Sums of squares for a spin-½ chain with XX, XZ, ZX, ZZ and X terms

Each site n ∈ ℤ has a spin ½, with Pauli matrices Xₙ, Yₙ, Zₙ, and

H = Σₙ [−XₙXₙ₊₁ + 0.5 (XₙZₙ₊₁ + ZₙXₙ₊₁) + 1.5 ZₙZₙ₊₁ − Xₙ].

Bound the ground-state energy per site, e, by writing H as a constant plus squares.

Bounds are rounded outwards (lower ones down, upper ones up). Gaps come from the printed numbers.

Term by term, e ≥ −4.5. Anticommuting terms do better, with a term shared among its translates where that helps: (0.5X₁Z₂ + 1.5Z₁Z₂ − X₂)² = 3.5 and (−X₁X₂ + 0.25Z₁X₂ + 0.25Z₂X₃)² = 1.125, so e ≥ −√3.5 − √1.125 ≥ −2.932.

A square A†A has a nonnegative mean, and a Pauli string's lies in [−1, 1]. Write ≃ for equality once summed over translates.
A = 9 − 6X₂ + 2X₁Z₂ + 5Z₁Z₂ − 2X₂X₃ − Y₂Y₃ has A†A = 151 − 108X₂ + 24X₃ + 36X₁Z₂ + 90Z₁Z₂ − 36X₂X₃ − 18Y₂Y₃ − 4Z₂Z₃ ≃ 151 − 84X₁ − 36X₁X₂ + 36X₁Z₂ − 18Y₁Y₂ + 86Z₁Z₂.
B = 7 + 2Z₁X₂ + 4Z₁Z₂ − 6X₂X₃ + 2Y₂Y₃ + 3Z₂X₃ has B†B = 118 + 28Z₁X₂ + 56Z₁Z₂ − 84X₂X₃ + 12X₂Z₃ + 28Y₂Y₃ + 42Z₂X₃ + 24Z₂Z₃ ≃ 118 − 84X₁X₂ + 12X₁Z₂ + 28Y₁Y₂ + 70Z₁X₂ + 80Z₁Z₂.
The summand of H is then ≃ 0.01091 A†A + 0.007 B†B − 2.47341 − 0.08356 X₁ − 0.01924 X₁X₂ + 0.02324 X₁Z₂ + 0.00038 Y₁Y₂ + 0.01 Z₁X₂ + 0.00174 Z₁Z₂, so e ≥ −2.61157, after subtracting the sizes of the leftover strings.

A better choice:
C = 1 + iY₁ − 2iY₂ + 3iY₃ − 6iY₄ + 5Z₄ + 3X₄Z₅ has C†C = 85 − 60X₄ + 10Z₄ − 4Y₁Y₂ − 12Y₂Y₃ − 36Y₃Y₄ + 6X₄Z₅ + 36Z₄Z₅ + 6Y₁Y₃ + 24Y₂Y₄ − 12Y₁Y₄ ≃ 85 − 60X₁ + 10Z₁ + 6X₁Z₂ − 52Y₁Y₂ + 36Z₁Z₂ + 30Y₁Y₃ − 12Y₁Y₄.
D = 1 − 3iY₁ − 12iY₂ + 6Z₂ + 4iY₃ − iY₄ + 2X₁X₂ + 4X₁Z₂ + 6Z₁X₂ − 2Z₁Z₂ has D†D = 267 + 48X₁ − 24Z₁ − 144X₂ + 12Z₂ − 128X₁X₂ + 68X₁Z₂ + 128Y₁Y₂ + 72Z₁X₂ + 164Z₁Z₂ − 96Y₂Y₃ − 8Y₃Y₄ − 24Y₁Y₃ + 24Y₂Y₄ + 6Y₁Y₄ ≃ 267 − 96X₁ − 12Z₁ − 128X₁X₂ + 68X₁Z₂ + 24Y₁Y₂ + 72Z₁X₂ + 164Z₁Z₂ + 6Y₁Y₄.
E = 2Y₁ − 6Y₂ − 4iZ₂ − 5Y₃ − 3iZ₃ + 2Y₄ − 2iX₂X₃ − 3iX₂Z₃ − 3iZ₂X₃ has E†E = 116 − 30X₂ − 6X₃ − 24Y₁Y₂ − 66X₂X₃ + 20X₂Z₃ + 78Y₂Y₃ + 24Z₂X₃ + 90Z₂Z₃ − 20Y₃Y₄ − 20Y₁Y₃ − 24Y₂Y₄ + 8Y₁Y₄ ≃ 116 − 36X₁ − 66X₁X₂ + 20X₁Z₂ + 34Y₁Y₂ + 24Z₁X₂ + 90Z₁Z₂ − 44Y₁Y₃ + 8Y₁Y₄.
The summand of H is then ≃ 0.0051 C†C + 0.00579 D†D + 0.0038 E†E − 2.42023 − 0.00136 X₁ + 0.01848 Z₁ − 0.00808 X₁X₂ − 0.00032 X₁Z₂ − 0.00296 Y₁Y₂ − 0.00808 Z₁X₂ + 0.02484 Z₁Z₂ + 0.0142 Y₁Y₃ − 0.00394 Y₁Y₄, so e ≥ −2.50249, after subtracting the sizes of the leftover strings.

Matrix-product states of bond dimension χ give e ≤ −2.3883 (χ = 2), −2.39096 (χ = 4) and −2.39097 (χ = 8 to 32). From its unrounded means, the best has ⟨C†C⟩ = 2.2, ⟨D†D⟩ = 4.6 and ⟨E†E⟩ = 2.6. With their weights these contribute 0.011 + 0.027 + 0.010 = 0.048 to its excess of about 0.112 over −2.50249, and the leftover strings the rest. The best product state found has −2.08114, which puts the correlation energy at about 0.30983. Gaps to −2.39097 below are fractions of that.

A semidefinite program finds the best squares built from all strings, of limited length, in a window of sites, with leftover terms of H bounded by their size:

most factors | most sites spanned | window | strings | e ≥ | gap | time
1 | 1 | 4 | 13 | −2.898 | 164% | 0.01 s
1 | 1 | 12 | 37 | −2.882 | 158% | 0.02 s
2 | 2 | 4 | 40 | −2.435 | 14% | 0.02 s
2 | 2 | 10 | 112 | −2.3928 | 0.59% | 0.4 s
2 | 3 | 6 | 100 | −2.3994 | 2.7% | 0.2 s
3 | 3 | 4 | 112 | −2.435 | 14% | 0.1 s
3 | 3 | 6 | 208 | −2.3993 | 2.7% | 2 s
2 | 3 | 10 | 184 | −2.39178 | 0.26% | 2 s

So −2.39178 ≤ e ≤ −2.39097. The lower bound comes from the row (2, 3, 10), by a separate certificate that is not printed. The row (2, 2, 10) falls from −2.3928 to −2.406 when the squares may not use Yₙ anywhere, −2.404 without Zₙ, −2.3971 without ZₙXₙ₊₁, −2.3971 without XₙZₙ₊₁, −2.3944 without ZₙZₙ₊₁, −2.3940 without Xₙ, −2.3936 without XₙXₙ₊₁ and −2.3933 without the identity. Other strings, which it uses no more than these, were not tested.

uncertified mean | best row's optimum | trial state
XₙXₙ₊₁ | 0.808 | 0.811
XₙZₙ₊₁ | −0.206 | −0.206
ZₙXₙ₊₁ | −0.206 | −0.206
ZₙZₙ₊₁ | −0.364 | −0.360
Xₙ | 0.831 | 0.834
Zₙ | −0.140 | −0.141
YₙYₙ₊₁ | 0.318 | 0.317
YₙYₙ₊₂ | −0.017 | −0.017
YₙYₙ₊₃ | 0.015 | 0.013